How strongly is ⁸⁵Rb–²⁰Ne bound?

Let ρ = r/(6.3 Å) > 0 be the scaled separation in ⁸⁵Rb–²⁰Ne, and u = 1/ρ. At rotational quantum number J, in cm⁻¹,

H = −B d²/dρ² + BJ(J + 1)u² + V, B = 0.02625, V = −8.29u⁶ − 5.66u⁸ + 9.25u¹⁰.

B belongs to the reduced mass 16.18 daltons. V was fitted to counterpoise-corrected CCSD(T) energies in a diffuse triple-zeta basis from 5.4 to 11.9 Å (rms error 4% of the depth), so its coefficients are not the true long-range constants. The rounded numbers define H, whose continuum starts at 0.

Bound the lowest energy E at J = 0, and find the highest J at which H has a negative eigenvalue. All claims are about this model, not about experiment.

Bounds, including the tabulated min U and any figure marked "at least" or "at most", are rounded outwards (lower ones down, upper ones up). The percentages below come from the printed numbers.

V is lowest at u = 1.0089 (r = 6.245 Å), so E ≥ −4.712. The harmonic quantum there is 4.050. For any W(u), H = B(−d/dρ + W)(d/dρ + W) + U at J = 0, with U = V − 0.02625(W² + u² dW/du), so E ≥ min U. The wall 9.25u¹⁰ keeps U bounded below only if W has degree at most 5, with a top coefficient of at most 18.8 in size. With a constant and one power, the bounds and their slack (the distance to the best upper bound below, −2.9294592) are:

W | min U | slack/zero-point energy (1.78)
12.8 − 13u | −4.4 | 83%
12.3 − 13u² | −4.1 | 66%
11.8 − 13u³ | −3.72 | 44%
11.3 − 13u⁴ | −3.42 | 28%
10.88 − 13.2u⁵ | −3.11 | 10%

The best of these has U ≈ −3.1073 + 7.5398u⁵ − 6.5575u⁶ − 5.6600u⁸ + 4.6762u¹⁰, with minima −3.107 at u = 0 and −3.109 at u = 1. Each row below adds the power for which the search found the highest bound (the time is for its last solution alone):

added | W | min U | slack | time
u³ | 9.8272 + 6.019u³ − 18.4453u⁵ | −2.9312 | 0.098% | 300 ms
u | 10.4965 − 1.272u + 6.8958u³ − 18.7199u⁵ | −2.9306 | 0.064% | 600 ms
u⁴ | barely better | – | – | 100 ms
u² | 9.4198 + 9.008886u − 27.685755u² + 38.86979u³ − 16.607717u⁴ − 15.605522u⁵ | −2.9294631 | 0.00022% | 200 ms

From above, ρ^71 exp(−67.1ρ) has ⟨uⁿ⟩ = 134.2ⁿ(142 − n)!/142!. Its kinetic energy is 0.8382 and ⟨V⟩ = −6.5738 − 4.4026 + 7.2709, so E ≤ −2.867. With the same exponential, Ritz's method gives −2.9256 with ρ^70 to ρ^73, −2.929404 with ρ^68 to ρ^77 and −2.9294592 with ρ^61 to ρ^90. The dissociation energy of ⁸⁵Rb–²⁰Ne thus lies in [2.9294592, 2.9294631] cm⁻¹, at least 62.1% of the well's depth. The harmonic level, min V plus half the quantum or −2.687, is too high by at least 0.24.

Rotation unbinds the pair once 0.02625J(J + 1) + U/u² ≥ 0 everywhere. With W = 0, V/u² ≥ −4.805, which rules out J ≥ 14. With W = 10.91253u − 1.69774u² + 3.79653u³ + 1.0654u⁴ − 18.677u⁵,

U/u² ≈ −3.4124 + 1.0618u − 2.5497u² − 0.3839u³ + 4.5782u⁴ − 1.8771u⁵ − 1.9671u⁶ + 1.0447u⁷ + 0.0932u⁸ ≥ −3.4125,

and 0.02625·11·12 = 3.465 rules out J ≥ 11. At J = 10, 60 powers of ρ give an energy of at most −0.428. So the last bound rotational level of ⁸⁵Rb–²⁰Ne has J = 10.

Gaps and ratios use the printed bounds unless stated. Intermediate decimals and uncertified values are each rounded from full precision, but the harmonic level uses the printed min V and quantum. The final lower bound is that of the W with 6 adjustable terms.